Casimir bounds for spins 5/2 on a polyhedron of 12 triangles and 3 quadrilaterals

All 11 sites have spin s = 5/2. H = Σ J Sᵢ·Sⱼ over 24 bonds:
J = 1 on the path 1–2–…–11, 1–4, 1–6, 2–6, 2–7, 2–9, 2–10, 3–10, 4–6, 4–10, 4–11, 5–8, 6–8, 8–10, 8–11
Bound E₀, the lowest of its 3.6×10⁸ energies, by splitting H into solvable pieces.

Bounds, including those in the coupled state's steps, are rounded outwards (lower ones down, upper ones up). Gaps, the slack and its shares come from the printed numbers.

If H is a sum of pieces, E₀ is at least the sum of their lowest eigenvalues. S(A) sums the spins on the sites A, so S(A)² = Σ s(s+1) + 2Σ Sᵢ·Sⱼ. Two such spins of sizes a and b, coupled to c (written a ⊗ b → c), have S(A)·S(B) = [c(c+1) − a(a+1) − b(b+1)]/2. Images are under the 12 symmetries generated by (2 4)(5 7)(9 11), (1 3)(5 11)(6 10)(7 9) and (1 7)(3 9)(4 8).

Minimizing each bond, E₀ ≥ −24×(5/2)×(5/2 + 1) = −210. That would need S₂·S(1,3,6,7,9,10) = −6×8.75 = −52.5, below its minimum −40.

A star is a site with some of its neighbours. A linear program shares the couplings among stars:
  S₆·S(1,2,4,5,7,8) ≥ −(5/2)×(15 + 1) = −40; likewise S₁₀·S(2,3,4,8,9,11)
  S₂·S(1,3,7,9) ≥ −(5/2)×(10 + 1) = −27.5; likewise S₄·S(1,3,5,11) and S₈·S(5,7,9,11)
So E₀ ≥ −2×40 − 3×27.5 = −162.5. No weights do better: ⟨Sᵢ·Sⱼ⟩ = −6.875 on 1–2, 1–4, 2–3, 2–7, 2–9, 3–4, 4–5, 4–11, 5–8, 7–8, 8–9, 8–11; −85/12 on 1–6, 3–10, 5–6, 6–7, 9–10, 10–11; −6.25 on 2–6, 2–10, 4–6, 4–10, 6–8, 8–10 obeys all such inequalities at this energy. But it makes S(1,2,6)² = 26.25 + 2×(−6.875 − 85/12 − 6.25) = −85/6, below its minimum 0.75.

Adding triangles:
  0.5 S₂·S(1,3,7,9) ≥ −0.5×(5/2)×(10 + 1) = −13.75; likewise S₄·S(1,3,5,11) and S₈·S(5,7,9,11)
  0.25 S(1,2,6)² ≥ 0.25×(1/2)×(3/2) = 0.1875 [12 images]
Pairs in several pieces get their full J: 2×0.5 = 1 on 1–2, 1–6, 2–6 (and pairs equivalent by symmetry). Subtract the squares' s(s+1) terms, 9×8.75 = 78.75. So E₀ ≥ −3×13.75 + 12×0.1875 − 78.75 = −117.75. Bicliques such as S(2,4)·S(1,3,6,10) gain nothing.

S(A)², S(B)² and S(A)·S(B) commute, so mixed pieces are solvable too, bonded or not:
  0.852 S₂·S(1,3,6,7,9,10) + 0.108 S(1,3,6,7,9,10)² is least at 5/2 ⊗ 9 → 13/2: 0.852×(−25) + 0.108×90 = −11.58 [3 images]
  −0.054 S(1,6)·S(2,3,9,10) + 0.014 S(1,6)² + 0.033 S(2,3,9,10)² is least at 5 ⊗ 4 → 9: −0.054×20 + 0.014×30 + 0.033×20 = 0 [12 images]
  −0.054 S₁·S(2,3,9,10) + 0.031 S(2,3,9,10)² is least at 5/2 ⊗ 2 → 9/2: −0.054×5 + 0.031×6 = −0.084 [12 images]
  −0.472 S₁·S₅ ≥ −0.472×(5/2)×(5/2) = −2.95; likewise S₁·S₇, S₃·S₉, S₃·S₁₁, S₅·S₇ and S₉·S₁₁
Pairs in several pieces get their full J: 0.852 + 2×0.066 + 2×0.062 − 2×0.054 = 1 on 1–2, 2–6; 2×0.216 − 8×0.054 = 0 on 1–3, 1–10; 0.216 + 2×0.066 + 2×0.062 − 0.472 = 0 on 1–5; 2×0.216 + 4×0.066 + 4×0.062 + 2×0.028 = 1 on 1–6; 0.216 − 4×0.054 = 0 on 1–9; 3×0.216 − 12×0.054 = 0 on 6–10 (and pairs equivalent by symmetry). Subtract the squares' s(s+1) terms, 5.352×8.75 = 46.83. So E₀ ≥ −3×11.58 − 12×0.084 − 6×2.95 − 46.83 = −100.278.

Any state's mean energy bounds E₀ from above. A collinear state with 2, 4, 8 down frustrates 1–6, 3–10, 5–6, 6–7, 9–10, 10–11 and gives −18×6.25 + 6×6.25 = −75. In a coupled state Sᵢ acts as gᵢS(A) (projection theorem), with g = 1 at first. Joining A to B adds the energy K times the product S(A)·S(B), where K = Σ J gᵢgⱼ over the bonds between them:
  Align S(1,5,7) to 15/2: g = 1/3.
  Align S(2,4,8) to 15/2: g = 1/3.
  Align S(3,9,11) to 15/2: g = 1/3.
  S(1,5,7) with S₆, 15/2 ⊗ 5/2 → 7: product (56 − 63.75 − 8.75)/2 = −8.25, K = 3×1×(1/3) = 1, energy −8.25; g scales by (63.75 − 8.25)/56 = 111/112 and 1/112.
  S(3,9,11) with S₁₀, 15/2 ⊗ 5/2 → 7: product (56 − 63.75 − 8.75)/2 = −8.25, K = 3×1×(1/3) = 1, energy −8.25; g scales by (63.75 − 8.25)/56 = 111/112 and 1/112.
  S(1,5,6,7) with S(3,9,10,11), 7 ⊗ 7 → 14: product (210 − 56 − 56)/2 = 49, K = 0, energy 0; g scales by 1/2 and 1/2.
  S(1,3,5,6,7,9,10,11) with S(2,4,8), 14 ⊗ 15/2 → 13/2: product (48.75 − 210 − 63.75)/2 = −112.5, K = 12×1×(37/224)×(1/3) + 6×1×(1/224)×(1/3) = 75/112, energy < −75.334.
So E₀ ≤ −2×8.25 − 75.334 = −91.834, with S = 13/2.

method | certified E₀ | relative gap to −94.668
24 bonds | ≥ −210.000 | 122%
+ 309 stars | ≥ −162.500 | 72%
+ 12 triangles | ≥ −117.750 | 24%
+ 40 bicliques | ≥ −117.750 | 24%
33 pieces as above | ≥ −100.278 | 5.9%
best mixed pieces found on pairs, ≤ 6 connected sites, stars or bicliques (<0.1 s) | ≥ −100.264 | 5.9%
SDP, ⟨O†O⟩ ≥ 0 for O linear in the spins (10 moments, <0.1 s) | ≥ −118.126 | 25%
SDP, O quadratic (181 moments, 0.3 s) | ≥ −95.228 | 0.59%
collinear | ≤ −75.000 | 21%
coupled | ≤ −91.834 | 3.0%
matrix-product state (80 multiplets kept, S = 13/2, 3 s) | ≤ −94.668 | 0

Uncertified ⟨Sᵢ·Sⱼ⟩, averaged over images, in the matrix-product state (coupled state in brackets): −5.87 (−6.19) on 1–2, −2.78 (−2.75) on 1–6, −1.26 (−0.17) on 2–6. The last split's slack, −94.668 + 100.278 = 5.61, divides among its pieces by how far their means in that state (from unrounded correlations) exceed their minima:
piece | mean | minimum | share with images
−0.054 S(1,6)·S(2,3,9,10) + 0.014 S(1,6)² + 0.033 S(2,3,9,10)² | 0.228 | 0 | 49%
−0.054 S₁·S(2,3,9,10) + 0.031 S(2,3,9,10)² | 0.088 | −0.084 | 37%
0.852 S₂·S(1,3,6,7,9,10) + 0.108 S(1,3,6,7,9,10)² | −11.44 | −11.58 | 7%
−0.472 S₁·S₅ | −2.883 | −2.95 | 7%